Choosing moments to bound the energy of 5-aminopentadienal in the Hubbard model

The molecule is C₅H₇NO, with the SMILES NC=CC=CC=O. Its seven heavy atoms, numbered in that order, have one π orbital each, and the six bonds are 1–2–…–7. The Hamiltonian is H = −t Σ hᵢⱼ + Σ εᵢnᵢ + U Σ nᵢ↑nᵢ↓, where hᵢⱼ = Σσ (c†ᵢσ cⱼσ + h.c.) hops along a bond. Here t = 1 and U = 1.5, so energies are in units of t. The site energy εᵢ is −2.25 on nitrogen 1, −1 on oxygen 7, and 0 elsewhere.

E₀ is the lowest energy of this finite lattice model with eight π electrons. Which of 10 families of constraints raise a lower bound on it most cheaply?

Bounds are rounded outwards (lower ones down, upper ones up), and in the table of candidates, shares between 1.5% and 2% are rounded down. Unless stated otherwise, gaps and percentages come from the printed numbers.

The Hückel levels are −2.694, −1.926, −1.406, −0.577, 0.358, 1.204 and 1.791, so eight free electrons close a shell below a gap of 0.935, at a total of −13.21. With the interaction, the best determinant found gives E₀ ≤ −9.42275, and a Lanczos vector of spin 0 over 1225 determinants gives E₀ ≤ −9.65076. Their difference, 0.22801, serves as the correlation energy.

A ground state makes the matrix ⟨A†B⟩ positive semidefinite for A, B in any list of operators, and has ⟨A†(Σnᵢ − 8)⟩ = 0, so the least ⟨H⟩ under these conditions is a lower bound. The first list has 1, cᵢσ, nᵢ, nᵢ↑nᵢ↓, cᵢ↑cᵢ↓, the spins Sᵢ and their adjoints. Averaging over spin rotations leaves 161 unknown moments, and the bound is −11.43165. No state has the optimal moments found. They make atom 6 empty, single and double with probabilities p₀ = 0.000, p₁ = 1.000 and p₂ = 0.000, for which Cauchy–Schwarz limits √(⟨h₅₆⟩² + ⟨h₆₇⟩²) to √(8p₁)(√p₀ + √p₂) = 0.00, yet they have √(1.046² + 1.661²) = 1.96.

At atom 2 the equations of motion are
  [c₂↑, H] = −c₁↑ − c₃↑ + 1.5n₂↓c₂↑,
  [n₂↓c₂↑, H] = 1.5n₂↓c₂↑ − (n₂↓c₁↑ − S⁻₂c₁↓ + c†₁↓c₂↑c₂↓) − (n₂↓c₃↑ − S⁻₂c₃↓ + c†₃↓c₂↑c₂↓).
They suggest some of these 10 candidates, each taken together with adjoints, spin-rotated images and i ↔ j:
- Hubbard operators: nᵢ↓cᵢ↑ on the 7 atoms
- bond hops: c†ᵢσ cⱼσ′ on the 6 bonds
- spin-dressed electrons: Sᶻᵢcⱼ↑ + S⁻ᵢcⱼ↓ on the 6 bonds
- charge-dressed electrons: nᵢcⱼ↑ on the 6 bonds
- pair-dressed holes: c†ⱼ↓cᵢ↑cᵢ↓ on the 6 bonds
- exchange operators: Sᵢ·Sⱼ on the 6 bonds
- spin-dressed Hubbard operators: Sᶻᵢ(nⱼ↓ − ½)cⱼ↑ + S⁻ᵢ(nⱼ↑ − ½)cⱼ↓ on the 6 bonds
- distant spin dressings: Sᶻᵢcₖ↑ + S⁻ᵢcₖ↓ on the 5 pairs i, k two bonds apart
- distant pairs: cᵢσ cₖσ′ on the 5 pairs i, k two bonds apart
- three-site density matrices: ρ ⪰ 0 on the 5 connected triples

Each round tries every candidate left. The table gives the share of the remaining gap that it closes, and in brackets the moments that it adds. Of those that close at least 2% and a third of the round's largest share, the best per added moment is kept. A row ends when its family is kept. We stop after six rounds. Figures for sets whose bounds aren't printed use unrounded values.

candidate | round 1 | round 2 | round 3 | round 4 | round 5 | round 6
Hubbard operators | 91% (63)
bond hops | 90% (157) | 20% (145) | 12% (130) | 9% (112) | 12% (112) | 15% (92)
spin-dressed electrons | 0% (133) | 66% (175)
charge-dressed electrons | 55% (133) | 44% (175) | 27% (260) | 35% (314) | 23% (404) | 30% (344)
pair-dressed holes | 54% (122) | 13% (170) | 15% (255) | 16% (311) | 7% (401) | 30% (336)
exchange operators | 0% (75) | 0% (75) | 0% (75) | 0% (65) | 0% (50) | 0% (50)
spin-dressed Hubbard operators | 0% (153) | 30% (175) | 40% (235) | 54% (311)
distant spin dressings | 0% (102) | 31% (137) | 48% (209)
distant pairs | 1.7% (55) | 0% (45) | 1.9% (45) | 0% (42) | 0% (42) | 0% (37)
three-site density matrices | 83% (373) | 52% (340) | 44% (285) | 46% (265) | 35% (210)

round | added | moments | largest block | seconds for the kept set | E₀ ≥ | gap/correlation energy
1 | Hubbard operators | 224 | 14 | 0.06 | −9.81131 | 70%
2 | spin-dressed electrons | 399 | 26 | 0.1 | −9.70534 | 24%
3 | distant spin dressings | 608 | 36 | 0.3 | −9.67915 | 12%
4 | spin-dressed Hubbard operators | 919 | 48 | 0.8 | −9.66394 | 5.8%
5 | three-site density matrices | 1129 | 48 | 1.7 | −9.65929 | 3.7%
6 | bond hops | 1221 | 48 | 1.9 | −9.65804 | 3.2%

The spin-dressed electrons work together with the Hubbard operators: they raise the bound by under 0.001 in round 1, but by 0.10597 in round 2. Once the Hubbard operators are in, the gain from bond hops falls from 1.595 to 0.032. Leaving one family out of the final set multiplies its gap by 4.5 (Hubbard operators), 3.3 (spin-dressed electrons), 2.9 (distant spin dressings), 1.72 (spin-dressed Hubbard operators), 1.60 (three-site density matrices) and 1.17 (bond hops).

Here are some uncertified moments of the optima found, beside the trial state's. Spin correlations are left out where the energy needn't fix them yet.

moment | round 1 | round 2 | round 6 | trial state
⟨n₁⟩ | 1.802 | 1.816 | 1.816 | 1.817
⟨n₂⟩ | 0.895 | 0.889 | 0.884 | 0.883
⟨n₃⟩ | 1.050 | 1.071 | 1.079 | 1.080
⟨n₄⟩ | 0.957 | 0.943 | 0.935 | 0.933
⟨n₅⟩ | 1.031 | 1.047 | 1.052 | 1.054
⟨n₁↑n₁↓⟩ | 0.804 | 0.820 | 0.821 | 0.821
⟨n₂↑n₂↓⟩ | 0.108 | 0.134 | 0.140 | 0.141
⟨n₃↑n₃↓⟩ | 0.202 | 0.229 | 0.239 | 0.241
⟨n₄↑n₄↓⟩ | 0.141 | 0.155 | 0.164 | 0.166
⟨n₅↑n₅↓⟩ | 0.172 | 0.208 | 0.223 | 0.226
⟨h₁₂⟩ | 0.915 | 0.874 | 0.878 | 0.879
⟨h₂₃⟩ | 1.403 | 1.459 | 1.474 | 1.478
⟨h₃₄⟩ | 1.112 | 1.087 | 1.069 | 1.065
⟨h₄₅⟩ | 1.330 | 1.382 | 1.415 | 1.419
⟨h₅₆⟩ | 1.086 | 1.083 | 1.062 | 1.058
⟨S₁·S₂⟩ | – | −0.079 | −0.079 | −0.079
⟨S₂·S₃⟩ | – | −0.291 | −0.289 | −0.288
⟨S₃·S₄⟩ | – | −0.173 | −0.149 | −0.144
⟨S₄·S₅⟩ | – | −0.280 | −0.270 | −0.267

The mean occupations per one-electron orbital, each rounded on its own, are:

level | round 1 | round 2 | round 6 | trial state
−2.694 | 1.990 | 1.987 | 1.987 | 1.987
−1.926 | 1.978 | 1.971 | 1.969 | 1.968
−1.406 | 1.962 | 1.948 | 1.954 | 1.956
−0.577 | 1.757 | 1.900 | 1.930 | 1.938
0.358 | 0.258 | 0.129 | 0.094 | 0.086
1.204 | 0.033 | 0.042 | 0.040 | 0.038
1.791 | 0.021 | 0.023 | 0.026 | 0.027

With the multipliers checked in interval arithmetic, the families kept give −9.65804 ≤ E₀ ≤ −9.65076.